A moment hierarchy for Cr₆Cu₄Ni as a pair of 5-rings joined through a linking site

Sites 1, 3, 4, 6, 8, 9 are Cr³⁺ (s = 3/2); sites 2, 5, 7, 10 are Cu²⁺ (s = 1/2); site 11 is Ni²⁺ (s = 1). H = Σ J Sᵢ·Sⱼ over 12 bonds (model values, cm⁻¹):
J = 20 on 1–11, 2–3, 4–5, 6–11, 7–8, 9–10
J = 16 on 3–4, 8–9
J = 10 on 1–2, 1–5, 6–7, 6–10
It has 196,608 states and 8 site symmetries. Enclose its ground-state energy E₀.

Bounds are rounded outwards (lower ones down, upper ones up). Gaps and percentages come from the printed bounds.

Luttinger–Tisza. As a matrix, J + diag(μ) ⪰ 0 for μ = 19.4 on {1,6}, 52.4 on {2,5,7,10}, 23.7 on {3,4,8,9} and 54.8 on {11}. Then H + ½Σ μSᵢ² is a sum of squares, and E₀ ≥ −½Σ μ s(s+1) = −½(2×19.4×3.75 + 4×52.4×0.75 + 4×23.7×3.75 + 54.8×2) ≥ −383.90. With s² instead, unentangled states have ⟨H⟩ ≥ −203.90.

Or split H into solvable pieces and their symmetry images, and add up the minima. S(A) sums the spins on the sites A:
  10 S₂·S(1,3) ≥ −10×(1/2)×(3 + 1) = −20; likewise S₅·S(1,4), S₇·S(6,8) and S₁₀·S(6,9)
  8 S₃·S(2,4) ≥ −8×(3/2)×(2 + 1) = −36; likewise S₄·S(3,5), S₈·S(7,9) and S₉·S(8,10)
  20 S₁₁·S(1,6) ≥ −20×1×(3 + 1) = −80
  2 S₂·S₃ ≥ −2×(1/2)×(3/2 + 1) = −2.5; likewise S₄·S₅, S₇·S₈ and S₉·S₁₀
Pairs in several pieces get their full J: 10 + 8 + 2 = 20 on 2–3; 2×8 = 16 on 3–4 (and pairs equivalent by symmetry). So E₀ ≥ −4×20 − 4×36 − 80 − 4×2.5 = −314. Luttinger–Tisza's optimum would make 20 S₁₁·S(1,6) ≈ −110, below its minimum.

From above, couple spins of sizes a and b to c (a ⊗ b → c), step by step. In a coupled state Sᵢ acts as gᵢS(A) (projection theorem), with g = 1 at first. Joining A to B adds the energy K times the product S(A)·S(B), where K = Σ J gᵢgⱼ over the bonds between them:
  Align S(1,6) to 3: g = 1/2.
  S₄ with S₅, 3/2 ⊗ 1/2 → 1: product (2 − 3.75 − 0.75)/2 = −1.25, K = 20, energy −25; g scales by (3.75 − 1.25)/2 = 5/4 and −1/4.
  S₉ with S₁₀, 3/2 ⊗ 1/2 → 1: product (2 − 3.75 − 0.75)/2 = −1.25, K = 20, energy −25; g scales by (3.75 − 1.25)/2 = 5/4 and −1/4.
  S₈ with S(9,10), 3/2 ⊗ 1 → 1/2: product (0.75 − 3.75 − 2)/2 = −2.5, K = 16×(5/4) = 20, energy −50; g scales by (3.75 − 2.5)/0.75 = 5/3 and −2/3.
  S₃ with S(4,5), 3/2 ⊗ 1 → 1/2: product (0.75 − 3.75 − 2)/2 = −2.5, K = 16×(5/4) = 20, energy −50; g scales by (3.75 − 2.5)/0.75 = 5/3 and −2/3.
  S₇ with S(8,9,10), 1/2 ⊗ 1/2 → 0: product (0 − 0.75 − 0.75)/2 = −0.75, K = 20×(5/3) = 100/3, energy −25.
  S₂ with S(3,4,5), 1/2 ⊗ 1/2 → 0: product (0 − 0.75 − 0.75)/2 = −0.75, K = 20×(5/3) = 100/3, energy −25.
  S(1,6) with S₁₁, 3 ⊗ 1 → 2: product (6 − 12 − 2)/2 = −4, K = 2×20×(1/2) = 20, energy −80.
So E₀ ≤ −4×25 − 2×50 − 80 = −280, with S = 2 carried by S(1,6,11).

Matrix-product states of spin 2 keeping 10 and 30 multiplets (0.6 s) certify E₀ ≤ −287.089 and −287.089. From below, minimize ⟨H⟩ over moments that obey ⟨O†O⟩ ≥ 0 for O in a growing span of operators, and two commutator conditions that any ground state meets. Quadratics are Sᵢ·Sⱼ, Sᵢ×Sⱼ and the symmetric traceless tensors SᵢᵃSⱼᵇ (also with i = j). Gaps are relative to the best trial energy, −287.089:
  the identity and the 11 spins, which is Luttinger–Tisza with the best μ (15 moments, <0.1 s): E₀ ≥ −383.13, gap 33%
  + quadratics on the 12 bonds (80 moments, <0.1 s): E₀ ≥ −295.78, gap 3.0%
  + quadratics on 27 pairs within distance 2 (184 moments, <0.1 s): E₀ ≥ −289.32, gap 0.78%
  + quadratics on all 55 pairs (259 moments, 0.2 s): E₀ ≥ −288.88, gap 0.62%
  + ⟨[H, Sᵢ·Sⱼ×Sₖ]⟩ = 0 (259 moments, 0.2 s): E₀ ≥ −288.40, gap 0.46%
  + ⟨[O†, [H, O]]⟩ ≥ 0 (259 moments, 1 s): E₀ ≥ −288.16, gap 0.37%
  + Sᵢ(Sⱼ·Sₖ) and Sᵢ·Sⱼ×Sₖ on connected sites (517 moments, 0.7 s): E₀ ≥ −287.162, gap 0.025%
So −26.1057 ≤ E₀/11 ≤ −26.0990. Entanglement gains at least −203.9 + 287.089 = 83.189 cm⁻¹, and the enclosure's width, 0.073, is 0.088% of that.

The quadratics gain 94.25 in reaching −288.88. That bound falls to −292.80 (4% of the gain lost) without Sᵢ·Sⱼ, falls to −308.07 (20% of the gain lost) without Sᵢ×Sⱼ and falls to −288.92 (under 1% of the gain lost) without the tensors.

Uncertified mean ⟨Sᵢ·Sⱼ⟩ in the last relaxation (trial state in brackets), for 37 of the 55 pairs:
  distance 1: −0.29 (−0.29) on 4 pairs like 1–2, −1.99 (−1.99) on 2 pairs like 1–11, −1.18 (−1.18) on 4 pairs like 2–3, −3.17 (−3.17) on 2 pairs like 3–4
  distance 2: 0.26 (0.26) on 4 pairs like 1–3, 2.21 (2.21) on 1–6, 0.63 (0.63) on 4 pairs like 2–4
  distance 3: −0.19 (−0.19) on 4 pairs like 1–7
  distance 4: 0.19 (0.19) on 4 pairs like 1–8
  distance 5: −0.02 (−0.02) on 8 pairs like 2–8
The pieces' gap of 9.4% arises as the trial state's unrounded correlations give 10 S₂·S(1,3) ≈ −14.7 against −20, 8 S₃·S(2,4) ≈ −34.8 against −36, 20 S₁₁·S(1,6) ≈ −79.57 against −80 and 2 S₂·S₃ ≈ −2.36 against −2.5.

With ⟨H⟩ at most the trial energy, quadratics and commutators certify that in any ground state ⟨Sᵢ·Sⱼ⟩, averaged over the 4 pairs like 1–2, is in [−0.49, −0.23], out of [−1.25, 0.75]. Likewise 3.4 ≤ S(S+1) ≤ 6.5, so the total spin is 2.